Searching for the best lower bound from a fixed number of operators: 6 electrons in 5 orbitals of nitrosamine

Nitrosamine (H₂N₂O, SMILES NN=O, with its heavy atoms numbered from the left). It lies in the xy plane. Bond lengths in Å: N1–N2 1.31; N2–O 1.22. We keep 6 electrons in 5 localized RHF/6-31G* orbitals, and freeze the other 18. Filled in the mean field: 1 = sp(O), 2 = πz(N2–O), 3 = p(O). Empty: 4 = πz*(N1–N2–O), 5 = outer p(O). Outer orbitals lie beyond the valence shells.

Let a_p and b_p remove an up and a down electron from orbital p, and E_pq = a_p†a_q + b_p†b_q. Then H = Σ h_pq E_pq + ½ Σ (pq|rs) (E_pq E_rs − δ_qr E_ps) is defined by these rounded integrals, with h_pq = h_qp and (pq|rs) = (qp|rs) = (rs|pq). Any others are set to zero. That can drop small repulsion integrals, apart from their mean field, which we add to h. With that and the rounding, this H is only a model of the active space. Energies are in millihartree.
h11 = −4274, h22 = −3465, h33 = −3798, h44 = −2483, h55 = −2085, h13 = 3, h15 = 83, h24 = −687, h35 = 793
(11|11) = 865, (11|22) = 603, (11|33) = 732, (11|44) = 454, (11|55) = 615, (22|22) = 610, (22|33) = 601, (22|44) = 521, (22|55) = 513, (33|33) = 773, (33|44) = 466, (33|55) = 636, (44|44) = 573, (44|55) = 414, (55|55) = 568
(12|12) = 78, (13|13) = 123, (14|14) = 46, (15|15) = 40, (23|23) = 28, (24|24) = 151, (25|25) = 12, (34|34) = 12, (35|35) = 145, (45|45) = 6
(11|15) = −23, (11|24) = 190, (11|35) = −196, (22|15) = −14, (22|24) = 82, (22|35) = −124, (33|13) = −3, (33|15) = −17, (33|24) = 150, (33|35) = −198, (44|15) = −8, (44|24) = −46, (44|35) = −74, (55|13) = 17, (55|15) = −18, (55|24) = 112, (55|35) = −143
(12|14) = 58, (12|25) = −2, (12|45) = −2, (13|15) = −41, (14|25) = −2, (15|24) = −8, (15|35) = 15, (23|25) = −5, (23|34) = 17, (23|45) = −7, (24|35) = −75, (25|34) = −6, (25|45) = 7, (34|45) = −6

E₀ is the lowest energy of this finite-basis H for 6 electrons with total spin 0. ⟨H⟩ is linear in the moments γ_pq = ⟨E_pq⟩ and Γ(pq|rs) = ⟨E_pq E_rs⟩ − δ_qr γ_ps, the spin-free one- and two-electron reduced density matrices (RDMs). As H is real, we can take the state to be real, with γ_pq = γ_qp and Γ(pq|rs) = Γ(rs|pq) = Γ(qp|sr). Minimizing ⟨H⟩ over all values of the moments that meet a chosen set of necessary conditions is a semidefinite program, and gives a lower bound (the variational 2-RDM method, or bootstrap).

Our operators are the excitations E_pq, the triplet excitations M_pq = √6 b_p†a_q, the singlet pairs S_pq = b_q a_p + b_p a_q, the triplet pairs T_pq = √6 a_q a_p, the hole pairs S† and T†, and c_p = √2 a_p and c†. The square roots only clear fractions. Averaging a state over all directions of its spin leaves γ and Γ unchanged, so we always do so, for trial states too. Then γ and Γ determine the averages of our operators' products. Normal ordering gives
⟨E_pq†E_rs⟩ = δ_pr γ_qs + Γ(qp|rs)
⟨M_pq†M_rs⟩ = 3δ_pr γ_qs − Γ(qp|rs) − 2Γ(qs|rp)
⟨S_pq†S_rs⟩ = Γ(pr|qs) + Γ(ps|qr)
⟨T_pq†T_rs⟩ = Γ(pr|qs) − Γ(ps|qr)

The N-representability conditions that we impose are:
- Sum rules, two for the number of electrons and one for the total spin: Σ γ_pp = 6, Σ_r Γ(pq|rr) = 5γ_pq and Σ_r Γ(pr|rq) = −γ_pq.
- Box bounds: 0 ≤ γ_pp ≤ 2, 0 ≤ Γ(pp|qq) ≤ 4, and any other γ is within ±1 and Γ within ±2.
- ⟨A†A⟩ ≥ 0 for each single operator A above.
- The square O†O has ⟨O†O⟩ ≥ 0 for every real combination O of the operators in a chosen basis, so that their moment matrix ⟨A†B⟩ is positive semidefinite. It has a block for each type of operator, and the constant 1 counts as type E. Complete blocks give the P (S, T), Q (S†, T†) and G (E, M) conditions.

This H is small enough to diagonalize, so we do that first. To make a trial state, we take the main kets of the exact lowest state, and optimize and round their amplitudes. This trial state, which we don't normalize, gives an upper bound. In its kets, pq creates the singlet pair a_p†b_q† + a_q†b_p†, and pp creates a_p†b_p†.
ψ = 500|11 22 33⟩ − 83|11 33 44⟩ − 26|11 22 55⟩ − 22|11 24 33⟩ + 14|11 24 35⟩ − 9|22 33 44⟩ + 5|11 44 55⟩ − 5|22 33 55⟩ − 4|11 22 44⟩ + 4|11 35 44⟩ + 3|13 22 55⟩ − 2|11 23 45⟩ + |15 24 33⟩
Its energy is U ≈ −13582.981, and its correlation energy, counted from its first ket, is 43. The orbitals hold 2.00, 1.94, 1.99, 0.06 and 0.01 electrons. By the gap we mean U minus the lower bound, and by a gain or loss a rise or fall of the lower bound. We also solve with complete blocks beforehand, and use that bound and E₀ to judge our progress and decide when to stop.

We start with the operators that come nearest to annihilating ψ, those whose ⟨A†A⟩ in ψ is under 0.3 times its average over all states with this number and spin:
Block E: all but the constant, E11, E22, E33, E41, E42, E43, E51, E52 and E53
Block M: all but M41, M42, M43, M51, M52 and M53
Block S: all but S11, S12, S13, S22, S23 and S33
Block S†: all but S44†, S45† and S55†
Block T: all but T12, T13 and T23
Block T†: all but T45†
Block c: c4, c5
Block c†: c1†, c2†, c3†
The bound is then −14778.

We may add 14 operators, and want the smallest gap. We first choose them greedily. At each step we look for single operators or small groups that would rule out the current minimizer, and shortlist them, mainly by cheap estimates that use ψ. We try each candidate by solving again, and keep the one that raises the bound most per operator. Those that we show or work through are picked afterwards: the winner, and a sample that favours large gains and violations. Choices are made before rounding, and ties or very near ties are broken arbitrarily. Gains, losses and computed bounds follow from the rounded gaps, so a very small gain or loss shows as zero. Moments, matrix entries, weights and other diagnostics are each rounded from unrounded values, so they can disagree in the last digits, or show as zero when small. Numbers are computed in floating point unless they are called proved. Proved bounds are rounded outwards, and the windows between them come from the printed numbers, as do percentages. By the minimizer we mean the optimal moments, taken near their analytic centre if they aren't unique.

In tables, O combines the new operators, and perhaps some already in the basis, so that its square has a negative average at the minimizer.

Steps 1 to 4, showing only what we keep:
step | gap | add | O | ⟨O†O⟩ | in ψ | gain
1 | 1195 | E53 | E15 − E24 + E53 | −6.0 | 1.8 | 597
2 | 598 | S44† | S11† + S33† + S44† | −12 | 3.7 | 355
3 | 243.3 | E51 | E15 + 0.6 E51 | −1.7 | 0.69 | 109.5
4 | 133.8 | M52 | M25 − 0.7 M52 | −5.8 | 2.8 | 70.5

The dual solution is a certificate: it writes ⟨H⟩ as the bound plus nonnegative terms, such as weighted squares. A term's slack is its value in ψ, so the slacks add up to the gap and show where the bound, or ψ, falls short. In a tight certificate, an operator's square can therefore have a large weight only if the operator nearly annihilates ψ. A certificate's split into squares isn't unique, so squares that we quote in different places can come from different splits. If a square averages to −v at the minimizer, forcing it up to zero should raise the bound by about kv²/2, where k is its stiffness. A new operator often gains more than that, since it allows other squares too. One extra solve gives the stiffness of every square: 1/k = gᵀ(∇²Φ)⁻¹g, where g is the gradient of that average with respect to the independent moments, and Φ = −μ Σ log det is the interior-point solver's barrier, summed over the blocks and scalar inequalities, at the central path's point with μ = gap/200.

Step 5. The gap is 63.3. We try 22 candidates, and show 8.
Slack in each block or other part of the certificate, leaving out any that rounds to zero: E 47, M 3, S 1, S† 11, T† 1.
Terms with most slack, taking at most one from each block: the square of E35 − 0.99 E24 + 0.41 E53 + 0.25 E44 + … with weight 159 has 44; the square of S22† + 0.32 S44† + 0.27 S11† + 0.09 S15† + … with weight 116 has 10.
(a) The minimizer has Γ(24|35) = 0.66 (0.12 in ψ; coefficient −150 in ⟨H⟩, counting every term with this moment), γ22 = 1.80, γ55 = 0.01, Γ(24|42) = 0.03 and Γ(35|53) = 0.01. For O = E35 − 0.3 E42,
⟨O†O⟩ = [γ55 + Γ(35|53)] + 0.09[γ22 + Γ(24|42)] − 0.6Γ(24|35) = 0.02 + 0.16 − 0.40 = −0.22, against 0.12 in ψ.
Adding E42 would give the enlarged matrix the lowest eigenvalue −0.31, whose eigenvector's square has stiffness 760, which suggests a gain of 37. It gains 48.5.
(b) The minimizer has Γ(25|34) = −1.08 (−0.05 in ψ; coefficient −12 in ⟨H⟩), Γ(22|44) = 0.04 and Γ(33|55) = 0.01. For O = M35 − 0.3 M42,
⟨O†O⟩ = [3γ55 − 2Γ(33|55) − Γ(35|53)] + 0.09[3γ22 − 2Γ(22|44) − Γ(24|42)] + 0.6[Γ(24|35) + 2Γ(25|34)] = 0.00 + 0.48 − 0.90 = −0.42, against 0.55 in ψ.
Adding M42 would give eigenvalue −0.69 and stiffness 22, so we expect 5.2. It gains 12.4.
(c) The minimizer has Γ(22|33) = 3.58, Γ(23|32) = −1.79, Γ(44|55) = 0.01 and Γ(45|54) = 0.00. For O = T45 − 0.3 T23,
⟨O†O⟩ = [Γ(44|55) − Γ(45|54)] + 0.09[Γ(22|33) − Γ(23|32)] − 0.6[Γ(24|35) − Γ(25|34)] = 0.01 + 0.48 − 1.04 = −0.55, against 0.43 in ψ.
Adding T23 would give eigenvalue −0.52 and stiffness 60, so we expect 8.1. It gains 19.3.
Gains from other candidates: E11 → 4.4; S22 → 0.3; S33 → 3.1; S45† → 3.2; T45† → 20.0.
We keep E42, which moves an electron from πz(N2–O) to πz*(N1–N2–O). To see why E35 and E42 go together, note that E35|11 24 35⟩ = 2 E42|11 22 33⟩ and E35|11 23 45⟩ = −E42|11 22 33⟩. In ψ, |11 24 35⟩, |11 23 45⟩ and |11 22 33⟩ have amplitudes 14, −2 and 500, so they cancel in E35 − 0.06 E42. Its square averages to 0.0058 in ψ, against 0.013 for E35 alone. The new certificate has E42 in the square of E35 − 0.17 E24 + 0.13 E53 − 0.09 E42 + …, with weight 572, and its cross terms with E42 supply −101 of the coefficient −150 of Γ(24|35) in ⟨H⟩.

Step 6. The gap is 14.81. We try 25 candidates.
Slack by part: E 7.1, M 4.6, S 1.4, S† 1.7.
Terms with most slack: the square of E35 − 0.17 E24 + 0.16 E15 + 0.13 E53 + … with weight 564 has 5.3; the square of M35 − 0.47 M44 − 0.44 M22 − 0.44 M55 + … with weight 95 has 1.7; the square of S11† + 0.42 S33† + 0.21 S22† − 0.18 S13† + … with weight 161 has 1.1.
As a check, we then solve for each operator not yet in block E, with these gains: the constant → 1.11; E11 → 1.12; E22 → 0.98; E33 → 1.25; E41 → 0.17; E43 → 0.21; E52 → 0.46.
And for each not yet in block M: M41 → 0.16; M42 → 2.35; M43 → 0.61; M51 → 0.45; M53 → 6.57.
And for each not yet in block S: S11 → 0.79; S12 → 0.03; S13 → 0.06; S22 → 0.86; S23 → 0.56; S33 → 5.82.
And for each not yet in block S†: S45† → 1.49; S55† → 6.57.
And for each not yet in block T†: T45† → 0.08.
The best of these is also the best of our candidates. We keep S55†, which puts a singlet pair into outer p(O). Note that S33†|11 22 55⟩ = S55†|11 22 33⟩. These kets have amplitudes −26 and 500 in ψ, so they cancel in S33† + 0.052 S55†. Its square averages to 0.00030 in ψ, against 0.011 for S33† alone. The new certificate has S55† in the square of S33† + 0.83 S11† − 0.29 S15† + 0.1 S55† + …, with weight 117, and its cross terms with S55† supply 45 of the coefficient 145 of Γ(35|35) in ⟨H⟩.

Steps 7 to 10, showing only what we keep:
step | gap | add | O | ⟨O†O⟩ | in ψ | gain
7 | 8.24 | S45† | S23† − 0.2 S45† | −0.075 | 0.052 | 2.71
8 | 5.53 | E33 | E24 + 0.2 E42 − 0.08 E53 + 0.05 E33 | −0.0077 | 0.0058 | 2.24
9 | 3.29 | S33 | S55 + 0.07 S33 | −0.017 | 0.0020 | 0.87
10 | 2.420 | E22 | E44 − 0.9 E33 − 0.9 E55 + 0.87 E22 − 0.8 E24 − 0.13 E42 | −0.011 | 0.0076 | 0.591

With 10 operators added, the bound is −13584.810 and the gap is 1.829. We stop here, because the gap is already small enough. From now on we allow only 10 operators, instead of 14.

Later choices can make earlier ones redundant, so we next try swaps. We take out each of the added operators in turn, try up to 20 likely others in its place, and list the best of them. For up to seven rounds we make the best swap, unless it gains very little. After the first round, a table may show only the best swap and a random sample of the others.

Swap 1. The gap is 1.829.
Slack by part: E 0.65, M 0.16, S 0.30, S† 0.65, T† 0.07.
Terms with most slack: the square of E24 − 0.85 E35 − 0.41 E44 + 0.29 E33 + … with weight 206 has 0.34; the square of S11† + 0.66 S22† + 0.34 S24† + 0.19 S33† + … with weight 173 has 0.33; the square of S25 + 0.17 S45 + 0.1 S34 + … with weight 34 has 0.18.
take out | gap without it | put in | gap then
E22 | 2.420 | 1 | 1.830
E33 | 2.637 | S22 | 1.952
E42 | 51.6 | T45† | 33.9
E51 | 2.098 | S13 | 1.905
E53 | 13.06 | M42 | 12.86
M52 | 1.829 | S22 | 1.686
S33 | 3.19 | M53 | 1.917
S44† | 111.3 | M41 | 21.67
S45† | 3.48 | M42 | 2.103
S55† | 5.80 | S11 | 4.57
Without M52, the minimizer has Γ(25|25) = −0.039 (0.00 in ψ; coefficient 12 in ⟨H⟩), Γ(22|22) = 1.93, Γ(23|23) = 0.00, Γ(24|24) = −0.324, Γ(33|33) = 1.99, Γ(34|34) = −0.017, Γ(35|35) = −0.108, Γ(44|44) = 0.057, Γ(45|45) = 0.0000 and Γ(55|55) = 0.0059. For O = S55 + 0.8 S44 + 0.16 S22 + 0.06 S33,
⟨O†O⟩ = 2Γ(55|55) + 1.28Γ(44|44) + 0.0512Γ(22|22) + 0.0072Γ(33|33) + 3.2Γ(45|45) + 0.64Γ(25|25) + 0.24Γ(35|35) + 0.512Γ(24|24) + 0.192Γ(34|34) + 0.0384Γ(23|23) = 0.198 (diagonal) − 0.220 (cross terms) = −0.022, against 0.0059 in ψ.
We swap M52 for S22.

Swap 2. The gap is 1.686.
take out | gap without it | put in | gap then
E22 | 1.871 | M42 | 1.613
E42 | 58.7 | T45† | 33.7
E51 | 1.958 | S13 | 1.767
S33 | 3.08 | M53 | 1.830
S55† | 4.92 | S11 | 3.59
Without E22, the minimizer has Γ(24|44) = 0.0171 (0.0150 in ψ; coefficient −92 in ⟨H⟩) and Γ(22|44) = 0.0112 (0.0088 in ψ). For A = M24, B = M44 and C = M42,
⟨A†A⟩ = 3γ44 − 2Γ(22|44) − Γ(24|42) = 0.1649
⟨A†B⟩ = −3Γ(24|44) = −0.0512, ⟨B†B⟩ = 3γ44 − 3Γ(44|44) = 0.023
⟨A†C⟩ = −3Γ(24|24) = 0.975, ⟨B†C⟩ = 3γ24 − 3Γ(24|44) = −0.259, ⟨C†C⟩ = 3γ22 − 2Γ(22|44) − Γ(24|42) = 5.79
So O = A + 0.5B − 0.15C has ⟨O†O⟩ = −0.0039, against 0.0010 in ψ.
We swap E22 for M42.

Swap 3. The gap is 1.613.
take out | gap without it | put in | gap then
E33 | 4.22 | 1 | 1.631
E42 | 51.6 | T45† | 33.7
E51 | 1.850 | S11 | 1.650
E53 | 12.76 | S11 | 12.65
M42 | 1.871 | S11 | 1.654
S22 | 2.100 | 1 | 1.783
S33 | 2.674 | M53 | 1.871
S44† | 93.3 | M41 | 3.97
S45† | 2.067 | M53 | 1.617
S55† | 5.21 | S11 | 4.04
These swaps would gain very little, if anything, so we stop.

A greedy search favours the blocks that it has already opened. So for each block that lacks more than 5 operators at the start, we also try filling it first, and using the others only once it stops gaining. In both stages we undo any last steps that gain little per operator. These are the operators picked, with the gap after each:
Block E first: E53 → 598; E42 → 281.2; E41 → 184.4; E51 → 108.6; E52 → 62.1; E43 → 38.5; E11 → 34.2; S44† → 13.23; S55† → 4.98; S45† → 3.09.
Block M first: M53 → 816; M42 → 534; M43 → 286.2; M41 → 168.9; M51 → 91.9; M52 → 59.4; E42 → 18.98; E53 → 7.58; E33 → 5.92; S55† → 4.18.
Block S first: S33 → 888; S22 → 600; S11 → 432; S13 → 372; S23 → 325; S12 → 310; E42 → 24.56; E53 → 12.20; S44† → 5.93; E33 → 4.11.
We also try a beam search, with a tighter shortlist. It extends each basis by only its most promising candidates, and keeps the best four such bases of each size, counting those with equal gaps as one. It picks these, with the gap after each: E42 → 620; S55† → 188.3; S44† → 54.0; S45† → 20.23; E53 → 5.71; E33 → 3.49; S22 and S33 → 2.106; M42 → 1.850; E51 → 1.613.

We can also work downwards, by completing blocks and then repeatedly dropping the new operators that the certificate needs least, until few enough are left:
blocks completed | new operators | gap with them all | left after pruning | gap
all | 34 | 0.958 | 1, E33, E42, E51, E53, M42, M53, S44†, S45†, S55† | 1.624

The best choice that we kept is E33, E42, E51, E53, M42, S22, S33, S44†, S45† and S55†, with a gap of 1.613 against the greedy 1.829. It has 8 operators in common with the greedy choice.

Completing every block, which gives all of P, Q and G, would leave a gap of 0.958. Adding the T1 and T2 conditions as well, ⟨O†O + OO†⟩ ≥ 0 for every cubic O, would leave 0.116.

The sum-of-squares certificate for the conditions that we chose, rounded to rational numbers and verified in exact arithmetic, proves E₀ ≥ −13584.595. These are some of its main squares:
weight | operator | slack
656 | E35 − 0.12 E24 + 0.12 E15 − 0.08 E42 + … | 0.14
320 | M55 + 0.97 M33 + 0.73 M44 + 0.66 M22 + … | 0.06
215 | E24 + 0.17 E42 − 0.11 E44 − 0.06 E53 + … | 0.21
148 | S33† + 0.16 S13† − 0.15 S35† − 0.12 S15† + … | 0.03
59 | M24 + 0.49 M44 − 0.22 M13 − 0.15 M42 + … | 0.08
18 | S44 − 0.59 S24 + 0.15 S35 + 0.14 S22 + … | 0.04
Since E35 puts an electron into the nearly full p(O), it nearly annihilates ψ, and its square averages to only 0.013 there.
The sum M33 + M55 is √6 times the spin-lowering operator of p(O) and outer p(O) together, whose spins largely cancel: its square averages to 0.00062 in ψ, against 0.011 for M55 alone.
Note that E24|11 33 44⟩ = E42|11 22 33⟩. These kets have amplitudes −83 and 500 in ψ, so they cancel in E24 + 0.17 E42. Its square averages to 0.015 in ψ, against 0.068 for E24 alone.

With the trial state, we have proved −13584.595 ≤ E₀ ≤ −13582.981, a window of 1.614, or 3.8% of ψ's correlation energy. Our earlier diagonalization gave E₀ ≈ −13583.093, so the lower bound is off by 1.502 and the upper by 0.112.